The lowest band of a two-dimensional electron in a reversing magnetic field

H = −∂²/∂x² + (−i∂/∂y − A(x))² acts in the continuum plane. The field B = A′ is −2 for x < 0, 2 for 0 < x < 1, 0.5 for 1 < x < 2 and 1 for x > 2, and A(0) = 0. Enclose E, the bottom of the spectrum.

Bounds are rounded outwards (lower ones down, upper ones up), and the least values of G and the parabolas' minima are rounded down. Gaps come from the printed numbers.

Here A = −2x, 2x, ½x + 1.5 and x + 0.5 in turn. For ψ = e^(iky)f(x), the potential for f is (A − k)², with lowest level E(k). The commutator of the two velocities gives H ≥ B ≥ −2. Dropping the field altogether gives 0.

From above, take f = 4x − x² on 0 < x < 4, and 0 elsewhere.
x | ∫f² | ∫f′² | ∫Af² | ∫A²f²
0 to 1 | 53/15 | 28/3 | 77/15 | 844/105
1 to 2 | 203/15 | 4/3 | 123/4 | 9819/140
2 to 4 | 256/15 | 32/3 | 160/3 | 17824/105
The best k is ⟨A⟩ ≈ 2.61377, with energy 0.6250 + 7.2635 − 6.8318, so E ≤ 1.057.

At k = 2.6, for any continuous F, expanding ∫(f′ + Ff)² ≥ 0 bounds E(k) by the least of G = F′ − F² + (A − 2.6)².
x | F | G | least
below 0 | 0.66 + 0.8x | 7.1244 + 9.344x + 3.36x² | 0.628
0 to 0.25 | 0.66 − 3.68x | 2.6444 − 5.5424x − 9.5424x² | 0.662
0.25 to 0.5 | 0.12 − 1.52x | 5.2256 − 10.0352x + 1.6896x² | 0.630
0.5 to 0.75 | −0.58 − 0.12x | 6.3036 − 10.5392x + 3.9856x² | 0.641
0.75 to 1 | −1.09 + 0.56x | 6.1319 − 9.1792x + 3.6864x² | 0.639
1 to 1.25 | −1.09 + 0.56x | 0.5819 + 0.1208x − 0.0636x² | 0.633
1.25 to 1.5 | −1.09 + 0.56x | 0.5819 + 0.1208x − 0.0636x² | 0.620
1.5 to 1.75 | −1.15 + 0.6x | 0.4875 + 0.28x − 0.11x² | 0.640
1.75 to 2 | −1.22 + 0.64x | 0.3616 + 0.4616x − 0.1596x² | 0.646
2 to 2.25 | −1.3 + 0.68x | 3.4 − 2.432x + 0.5376x² | 0.649
2.25 to 2.5 | −1.3 + 0.68x | 3.4 − 2.432x + 0.5376x² | 0.649
2.5 to 2.75 | −1.2 + 0.64x | 3.61 − 2.664x + 0.5904x² | 0.640
2.75 to 3 | −0.87 + 0.52x | 4.1731 − 3.2952x + 0.7296x² | 0.628
3 to 3.25 | −0.27 + 0.32x | 4.6571 − 4.0272x + 0.8976x² | 0.653
3.25 to 3.5 | 1.03 − 0.08x | 3.2691 − 4.0352x + 0.9936x² | 0.649
above 3.5 | −2.75 + x | −2.1525 + 1.3x | 2.397
So E(2.6) ≥ 0.620, against an uncertified estimate of 0.875.

Outside −4 ≤ k ≤ 6.5, |A − k| ≥ 4 for 0 ≤ x ≤ 2. Any zero of A − k then has 2.5 magnetic lengths of uniform field on each side. Cut out with Neumann ends, that oscillator starts above 0.98|B|, and the potential is higher everywhere else, so E(k) ≥ 0.98. In between, E(k) − k² is a minimum of functions linear in k, so it's concave and lies above its chords. Fine step potentials bound E(k) at each node:
k | E(k) ≥ | parabola below E back to the last node (rounded) | its minimum
−4 | 22.905 | – | –
1 | 1.052 | k² − 1.3706k + 1.4226 | 0.952 at 0.69
1.6 | 0.991 | k² − 2.7017k + 2.7537 | 0.928 at 1.35
2 | 0.945 | k² − 3.7150k + 4.3750 | 0.924 at 1.86
2.3 | 0.896 | k² − 4.4633k + 5.8717 | 0.891 at 2.23
2.5 | 0.878 | k² − 4.8900k + 6.8530 | 0.874 at 2.45
2.7 | 0.876 | k² − 5.2100k + 7.6530 | 0.866 at 2.61
3 | 0.900 | k² − 5.6200k + 8.7600 | 0.863 at 2.81
3.2 | 0.924 | k² − 6.0800k + 10.1400 | 0.898 at 3.04
3.5 | 0.959 | k² − 6.5833k + 11.7507 | 0.915 at 3.29
4 | 0.990 | k² − 7.4380k + 14.7420 | 0.911 at 3.72
4.6 | 0.999 | k² − 8.5850k + 19.3300 | 0.904 at 4.29
5.2 | 0.999 | k² − 9.8000k + 24.9190 | 0.909 at 4.90
5.8 | 0.999 | k² − 11.0000k + 31.1590 | 0.909 at 5.50
6.5 | 0.999 | k² − 12.3000k + 38.6990 | 0.876 at 6.15
The weakest stretch, 2.7 to 3, gives E ≥ 0.863.

Finite elements at k = 2.617 give E ≤ 0.87539. Adding nodes where the bound is weakest, with each E(k) bounded to five places:
nodes | weakest k | lower | gap/max abs(B) | seconds
2 | 2.29 | −17 | 8.9 | 1
4 | 5.25 | −0.6 | 0.74 | 2
7 | 5.85 | 0.57 | 0.15 | 3
11 | 1.55 | 0.74 | 0.068 | 4
16 | 2.60 | 0.8674 | 0.0040 | 5
22 | 2.59 | 0.87522 | 8.5e-5 | 7
24 | 2.63 | 0.87526 | 6.5e-5 | 8
With 24 nodes, the parabolas stay above the unrounded upper bound outside [2.59, 2.64], so any minimizing k lies there.

At k = 2.617, ⟨x⟩ ≈ 2.00, ⟨(A − k)²⟩ ≈ 0.392 and E″ ≈ 0.41, and the regions hold 0.0049, 0.0756, 0.4193 and 0.5002 of the state (uncertified). The band dips at least 0.124 below the bulk Landau level 1.